A moment hierarchy for spins 5/2 on a tetrahedron with a dangling site on each vertex

All 8 sites have spin s = 5/2. H = Σ J Sᵢ·Sⱼ over 10 bonds:
J = 1 on 1–2, 1–3, 1–4, 1–5, 2–3, 2–4, 2–6, 3–4, 3–7, 4–8
It has 1,679,616 states and 24 site symmetries. Enclose its ground-state energy E₀.

Bounds are rounded outwards (lower ones down, upper ones up). Gaps and percentages come from the printed bounds.

Luttinger–Tisza. As a matrix, J + diag(μ) ⪰ 0 for μ = 2 on {1,2,3,4} and 1 on {5,6,7,8}. Then H + ½Σ μSᵢ² is a sum of squares, and E₀ ≥ −½Σ μ s(s+1) = −½(4×2×8.75 + 4×1×8.75) ≥ −52.500. With s² instead, unentangled states have ⟨H⟩ ≥ −37.500.

Or split H into solvable pieces and their symmetry images, and add up the minima. S(A) sums the spins on the sites A:
  0.5 S(1,2,3,4)² ≥ 0
  S₁·S₅ ≥ −(5/2)×(5/2 + 1) = −8.75; likewise S₂·S₆, S₃·S₇ and S₄·S₈
Subtract the squares' s(s+1) terms, 2×8.75 = 17.5. So E₀ ≥ −4×8.75 − 17.5 = −52.5.

From above, couple spins of sizes a and b to c (a ⊗ b → c), step by step. In a coupled state Sᵢ acts as gᵢS(A) (projection theorem), with g = 1 at first. Joining A to B adds the energy K times the product S(A)·S(B), where K = Σ J gᵢgⱼ over the bonds between them:
  Align S(1,7) to 5: g = 1/2.
  Align S(2,8) to 5: g = 1/2.
  Align S(3,5) to 5: g = 1/2.
  Align S(4,6) to 5: g = 1/2.
  S(2,8) with S(4,6), 5 ⊗ 5 → 0: product (0 − 30 − 30)/2 = −30, K = 3×1×(1/2)×(1/2) = 0.75, energy −22.5.
  S(1,7) with S(3,5), 5 ⊗ 5 → 0: product (0 − 30 − 30)/2 = −30, K = 3×1×(1/2)×(1/2) = 0.75, energy −22.5.
So E₀ ≤ −2×22.5 = −45, with S = 0.

Matrix-product states of spin 0 keeping 10, 30 and 72 multiplets (0.9 s) certify E₀ ≤ −46.665, −46.755 and −46.755. From below, minimize ⟨H⟩ over moments that obey ⟨O†O⟩ ≥ 0 for O in a growing span of operators, and two commutator conditions that any ground state meets. Quadratics are Sᵢ·Sⱼ, Sᵢ×Sⱼ and the symmetric traceless tensors SᵢᵃSⱼᵇ (also with i = j). Gaps are relative to the best trial energy, −46.755:
  the identity and the 8 spins, which is Luttinger–Tisza with the best μ (4 moments, <0.1 s): E₀ ≥ −52.500, gap 12%
  + quadratics on the 10 bonds (20 moments, <0.1 s): E₀ ≥ −47.315, gap 1.2%
  + quadratics on 22 pairs within distance 2 (31 moments, <0.1 s): no gain at this precision
  + quadratics on all 28 pairs (36 moments, <0.1 s): no gain at this precision
  + ⟨[H, Sᵢ·Sⱼ×Sₖ]⟩ = 0 (36 moments, <0.1 s): no gain at this precision
  + ⟨[O†, [H, O]]⟩ ≥ 0 (36 moments, 0.2 s): E₀ ≥ −47.225, gap 1.0%
  + Sᵢ(Sⱼ·Sₖ) and Sᵢ·Sⱼ×Sₖ on connected sites (94 moments, 0.2 s): E₀ ≥ −46.839, gap 0.18%
So −5.8549 ≤ E₀/8 ≤ −5.8443. Entanglement gains at least −37.5 + 46.755 = 9.255, and the enclosure's width, 0.084, is 0.91% of that.

The quadratics gain 5.185 in reaching −47.315. That bound falls to −47.583 (5% of the gain lost) without Sᵢ·Sⱼ, falls to −51.785 (86% of the gain lost) without Sᵢ×Sⱼ and barely changes without the tensors.

Uncertified mean ⟨Sᵢ·Sⱼ⟩ in the last relaxation (trial state in brackets):
  distance 1: −2.40 (−2.38) on 6 pairs like 1–2, −8.11 (−8.12) on 4 pairs like 1–5
  distance 2: 2.18 (2.17) on 12 pairs like 1–6
  distance 3: −2.40 (−2.38) on 6 pairs like 5–6
The pieces' gap of 12% arises as the trial state's unrounded correlations give 0.5 S(1,2,3,4)² ≈ 3.2 against 0 and S₁·S₅ ≈ −8.12 against −8.75.

With ⟨H⟩ at most the trial energy, quadratics and commutators certify that in any ground state ⟨Sᵢ·Sⱼ⟩, averaged over the 6 pairs like 1–2, is in [−2.49, −2.31], out of [−8.75, 6.25]. Likewise S(S+1) ≤ 4, so the total spin is at most 1.